Ground-state phase diagram of the Ising model on the Kekulé-distorted honeycomb lattice

The infinite Kekulé-distorted honeycomb lattice has sites (0,−2), (2,−2), (−2,0), (2,0), (−2,2), (0,2), repeated with periods (7,0) and (0,7), with metric R² = x² + xy + y². Each site has a spin σ = ±1, and H = Σ J σᵢσⱼ, counting each pair once, with couplings labelled by symmetry class.

class | R² | example | pairs per site
1 | 4 | (2,0) to (0,2) | 1
2 | 9 | (2,0) to (5,0) | 1/2
3 | 12 | (−2,0) to (0,2) | 1
6 | 25 | (0,2) to (5,2) | 1

Bound the ground-state energy per site, E₀, for all real J₁, J₂, J₃ and J₆.

With spatial averages C = ⟨σᵢσⱼ⟩, the energy per site is E = J₁C₁ + (1/2)J₂C₂ + J₃C₃ + J₆C₆. An inequality that holds in every state of a small cluster can be averaged over all the cluster's symmetry images. That makes it a linear constraint on these moments in any configuration, periodic or not. Below, a, b, c, … are the values on a cluster's sites, in order, and brackets give the classes of their pairs.

On the triangle a (2,0), b (−2,2), c (0,2) [ac, bc in class 1; ab in 3], ⟨(a+b−c)²⟩ = 3 − 4C₁ + 2C₃ ≥ 1, as the sum is odd, so L₁ = 1 − 2C₁ + C₃ ≥ 0.
On the equilateral triangle a (2,−2), b (−2,0), c (0,2) [all pairs in class 3], (a+b+c)² ≥ 1 gives L₂ = 1 + 3C₃ ≥ 0.
On the sites of L₁, (a+b+c)² ≥ 1 gives L₃ = 1 + 2C₁ + C₃ ≥ 0.
On a (5,2), b (5,0), c (2,0), d (0,2) [ab, cd in 1; bc in 2; da in 6], one of a = b, b = c, c = d, d ≠ a must fail. Their failure rates obey 2(1 − C₁)/2 + (1 − C₂)/2 + (1 + C₆)/2 ≥ 1, or L₄ = 2 − 2C₁ − C₂ + C₆ ≥ 0.
On a (5,0), b (5,2), c (0,2), d (2,0) [ab, cd in 1; da in 2; bc in 6], one of a = b, b = c, c = d, d ≠ a must fail. Their failure rates obey 2(1 − C₁)/2 + (1 − C₆)/2 + (1 + C₂)/2 ≥ 1, or L₅ = 2 − 2C₁ + C₂ − C₆ ≥ 0.
On a (2,0), b (0,2), c (0,5), d (5,0) [ab in 1; bc, da in 2; cd in 6], one of a = b, b = c, c ≠ d, d = a must fail. Their failure rates obey (1 − C₁)/2 + 2(1 − C₂)/2 + (1 + C₆)/2 ≥ 1, or L₆ = 2 − C₁ − 2C₂ + C₆ ≥ 0.
On a (2,0), b (0,2), c (5,2), d (2,5) [ab in 1; cd in 2; bc, da in 6], one of a = b, b = c, c ≠ d, d = a must fail. Their failure rates obey (1 − C₁)/2 + 2(1 − C₆)/2 + (1 + C₂)/2 ≥ 1, or L₇ = 2 − C₁ + C₂ − 2C₆ ≥ 0.
On the sites of L₇, one of a = b, b ≠ c, c ≠ d, d ≠ a must fail. Their failure rates obey (1 − C₁)/2 + 2(1 + C₆)/2 + (1 + C₂)/2 ≥ 1, or L₈ = 2 − C₁ + C₂ + 2C₆ ≥ 0.
On the sites of L₆, one of a = b, b ≠ c, c ≠ d, d ≠ a must fail. Their failure rates obey (1 − C₁)/2 + 2(1 + C₂)/2 + (1 + C₆)/2 ≥ 1, or L₉ = 2 − C₁ + 2C₂ + C₆ ≥ 0.
On a (2,0), b (5,0), c (0,5), d (0,2) [da in 1; ab, cd in 2; bc in 6], one of a = b, b = c, c = d, d ≠ a must fail. Their failure rates obey 2(1 − C₂)/2 + (1 − C₆)/2 + (1 + C₁)/2 ≥ 1, or L₁₀ = 2 + C₁ − 2C₂ − C₆ ≥ 0.
On a (5,2), b (2,5), c (2,0), d (0,2) [cd in 1; ab in 2; bc, da in 6], one of a = b, b = c, c ≠ d, d = a must fail. Their failure rates obey (1 − C₂)/2 + 2(1 − C₆)/2 + (1 + C₁)/2 ≥ 1, or L₁₁ = 2 + C₁ − C₂ − 2C₆ ≥ 0.
On the sites of L₁₁, one of a = b, b ≠ c, c ≠ d, d ≠ a must fail. Their failure rates obey (1 − C₂)/2 + 2(1 + C₆)/2 + (1 + C₁)/2 ≥ 1, or L₁₂ = 2 + C₁ − C₂ + 2C₆ ≥ 0.
On a (5,0), b (0,5), c (0,2), d (2,0) [cd in 1; bc, da in 2; ab in 6], one of a = b, b ≠ c, c ≠ d, d ≠ a must fail. Their failure rates obey (1 − C₆)/2 + 2(1 + C₂)/2 + (1 + C₁)/2 ≥ 1, or L₁₃ = 2 + C₁ + 2C₂ − C₆ ≥ 0.
On a (5,0), b (2,0), c (0,2), d (5,2) [bc, da in 1; ab in 2; cd in 6], one of a = b, b ≠ c, c ≠ d, d ≠ a must fail. Their failure rates obey (1 − C₂)/2 + 2(1 + C₁)/2 + (1 + C₆)/2 ≥ 1, or L₁₄ = 2 + 2C₁ − C₂ + C₆ ≥ 0.
On a (5,2), b (0,2), c (2,0), d (5,0) [bc, da in 1; cd in 2; ab in 6], one of a = b, b ≠ c, c ≠ d, d ≠ a must fail. Their failure rates obey (1 − C₆)/2 + 2(1 + C₁)/2 + (1 + C₂)/2 ≥ 1, or L₁₅ = 2 + 2C₁ + C₂ − C₆ ≥ 0.
On a (−2,0), b (0,2), c (0,5), d (−5,5), e (−5,0) [bc, ea in 2; ab in 3; cd, de in 6], one of a ≠ b, b = c, c = d, d = e, e = a must fail. Their failure rates obey (1 + C₃)/2 + 2(1 − C₂)/2 + 2(1 − C₆)/2 ≥ 1, or L₁₆ = 3 − 2C₂ + C₃ − 2C₆ ≥ 0.
On a (−2,0), b (−5,0), c (−5,5), d (0,5), e (0,2) [ab, de in 2; ea in 3; bc, cd in 6], one of a ≠ b, b ≠ c, c ≠ d, d ≠ e, e ≠ a must fail. Their failure rates obey 2(1 + C₂)/2 + 2(1 + C₆)/2 + (1 + C₃)/2 ≥ 1, or L₁₇ = 3 + 2C₂ + C₃ + 2C₆ ≥ 0.

These, with the obvious 1 − C₃ ≥ 0, enclose a polytope with 20 vertices. As E is linear, its least value at a vertex bounds E₀ from below.

vertex | k with Lₖ = 0 | C₁ | C₂ | C₃ | C₆ | E
I | 1, 4, 5, 6, 7, 10, 11, 16 | 1 | 1 | 1 | 1 | (2J₁ + J₂ + 2J₃ + 2J₆)/2
II | 1, 2, 5, 7, 9, 13 | 1/3 | −1 | −1/3 | 1/3 | (2J₁ − 3J₂ − 2J₃ + 2J₆)/6
III | 2, 3, 6, 10, 12, 14 | −1/3 | 1 | −1/3 | −1/3 | (3J₂ − 2J₁ − 2J₃ − 2J₆)/6
IV | 3, 8, 9, 12, 13, 14, 15, 17 | −1 | −1 | 1 | −1 | (2J₃ − 2J₁ − J₂ − 2J₆)/2
V | 1, 4, 5, 8, 9 | 1 | −1/3 | 1 | −1/3 | (6J₁ − J₂ + 6J₃ − 2J₆)/6
VI | 1, 2, 6, 10, 16 | 1/3 | 1 | −1/3 | 1/3 | (2J₁ + 3J₂ − 2J₃ + 2J₆)/6
VII | 1, 2, 4, 6, 8, 12 | 1/3 | 1/3 | −1/3 | −1 | (2J₁ + J₂ − 2J₃ − 6J₆)/6
VIII | 2, 3, 7, 11, 13, 15 | −1/3 | −1/3 | −1/3 | 1 | (6J₆ − 2J₁ − J₂ − 2J₃)/6
IX | 2, 3, 9, 13, 17 | −1/3 | −1 | −1/3 | −1/3 | (−2J₁ − 3J₂ − 2J₃ − 2J₆)/6
X | 3, 10, 11, 14, 15 | −1 | 1/3 | 1 | 1/3 | (J₂ + 6J₃ + 2J₆ − 6J₁)/6
XI | 4, 6, 8, 12 | 1/3 | 1/3 | 1 | −1 | (2J₁ + J₂ + 6J₃ − 6J₆)/6
XII | 5, 7, 9, 13 | 1/3 | −1 | 1 | 1/3 | (2J₁ − 3J₂ + 6J₃ + 2J₆)/6
XIII | 6, 10, 12, 14 | −1/3 | 1 | 1 | −1/3 | (3J₂ + 6J₃ − 2J₁ − 2J₆)/6
XIV | 7, 11, 13, 15 | −1/3 | −1/3 | 1 | 1 | (6J₃ + 6J₆ − 2J₁ − J₂)/6
XV | 1, 2, 7, 11, 16 | 1/3 | 1/3 | −1/3 | 1 | (2J₁ + J₂ − 2J₃ + 6J₆)/6
XVI | 2, 10, 11, 16 | 0 | 2/3 | −1/3 | 2/3 | (J₂ − J₃ + 2J₆)/3
XVII | 2, 8, 9, 17 | 0 | −2/3 | −1/3 | −2/3 | (−J₂ − J₃ − 2J₆)/3
XVIII | 2, 3, 8, 12, 17 | −1/3 | −1/3 | −1/3 | −1 | (−2J₁ − J₂ − 2J₃ − 6J₆)/6
XIX | 1, 2, 8, 9 | 1/3 | −5/9 | −1/3 | −5/9 | (6J₁ − 5J₂ − 6J₃ − 10J₆)/18
XX | 2, 3, 10, 11 | −1/3 | 5/9 | −1/3 | 5/9 | (5J₂ + 10J₆ − 6J₁ − 6J₃)/18

Periodic structures realize these:
I: σ = +1 everywhere.
II: σ = −1 only where 2x + y ≡ 3, 5 mod 7 (6-site cell).
III: σ = −1 only where y ≡ 0 mod 7 (6-site cell).
IV: σ = −1 only where x − y ≡ 4, 5 mod 7 (6-site cell).
V: σ = −1 only where y ≡ 0 mod 2 (12-site cell).
VI: σ = −1 only where y ≡ 0, 2, 5 mod 14 (12-site cell).
VII: σ = −1 only where 2x + y ≡ 2, 3, 4, 5 mod 14 (12-site cell).
VIII: σ = −1 only where y ≡ 0, 5, 9 mod 14 (12-site cell).
IX: σ = −1 only where 2x − y ≡ 1, 2, 4, 11, 12, 13 mod 14 (12-site cell).
X: σ = −1 only where 2x + y ≡ 2, 5, 10, 11 mod 14 (12-site cell).
XI: σ = −1 only where x − y ≡ 2, 3, 5, 9, 11, 17 mod 21 (18-site cell).
XII: σ = −1 only where x − y ≡ 2, 4, 12, 17, 18, 19 mod 21 (18-site cell).
XIII: σ = −1 only where x − y ≡ 0 mod 3 (18-site cell).
XIV: σ = +1 only where x − y ≡ 2, 12, 17, 18 mod 21 (18-site cell).
XV: σ = −1 only where y ≡ 0, 2, 5, 7, 12, 23 mod 28 (24-site cell).
XVI: σ = −1 only where x − y ≡ 2, 3, 5, 10, 18, 23, 25, 26 mod 28 (24-site cell).
XVII: σ = −1 only where x − y ≡ 2, 3, 4, 10, 11, 12, 19, 23 mod 28 (24-site cell).
XVIII: σ = −1 only where 4x − y ≡ 1, 3, 5, 9, 10, 11, 12, 16, 18, 20, 22, 27 mod 28 (24-site cell).
XIX: σ = −1 only where 5x + y ≡ 1, 2, 3, 4, 6, 9, 15, 17, 19, 20, 25, 29, 30, 32, 33, 34, 38, 40 mod 42 (36-site cell).
XX: σ = −1 only where 5x + y ≡ 1, 2, 3, 4, 13, 15, 16, 18, 19, 23, 24, 26, 27, 29, 38, 39, 40, 41 mod 42 (36-site cell).

As all 20 are realized, the bound is always exact. A realized vertex is a ground state wherever no adjacent vertex (in brackets) is lower, for example:
XVIII: J₂ + J₆ ≥ 0 (III), 4J₃ ≥ 2J₁ + J₂ (IV), 2J₁ + J₂ ≥ 0 (VII), 2J₆ ≥ J₂ (IX), 2J₁ + 2J₆ ≥ J₂ (XVII).
XIX: 4J₆ ≥ J₂ (II), 6J₁ + J₂ + 12J₃ + 2J₆ ≥ 0 (V), J₂ ≥ J₆ (VII), 6J₁ + J₂ + 2J₆ ≤ 0 (XVII).
XX: J₂ ≥ 4J₆ (III), J₆ ≥ J₂ (VIII), 12J₃ ≥ 6J₁ + J₂ + 2J₆ (X), 6J₁ + J₂ + 2J₆ ≥ 0 (XVI).

The last table starts from the box in which each moment has its own range, and admits the Lₖ by cluster size. It counts the region's vertices and those that a structure realizes. The searches whose results were kept took 0.3 s.

inequalities | vertices | realized | relative volume
none | 16 | 2 | 4.15
up to 3 sites | 16 | 2 | 1.84
up to 4 sites | 20 | 18 | 1.001
up to 5 sites | 20 | 20 | 1.000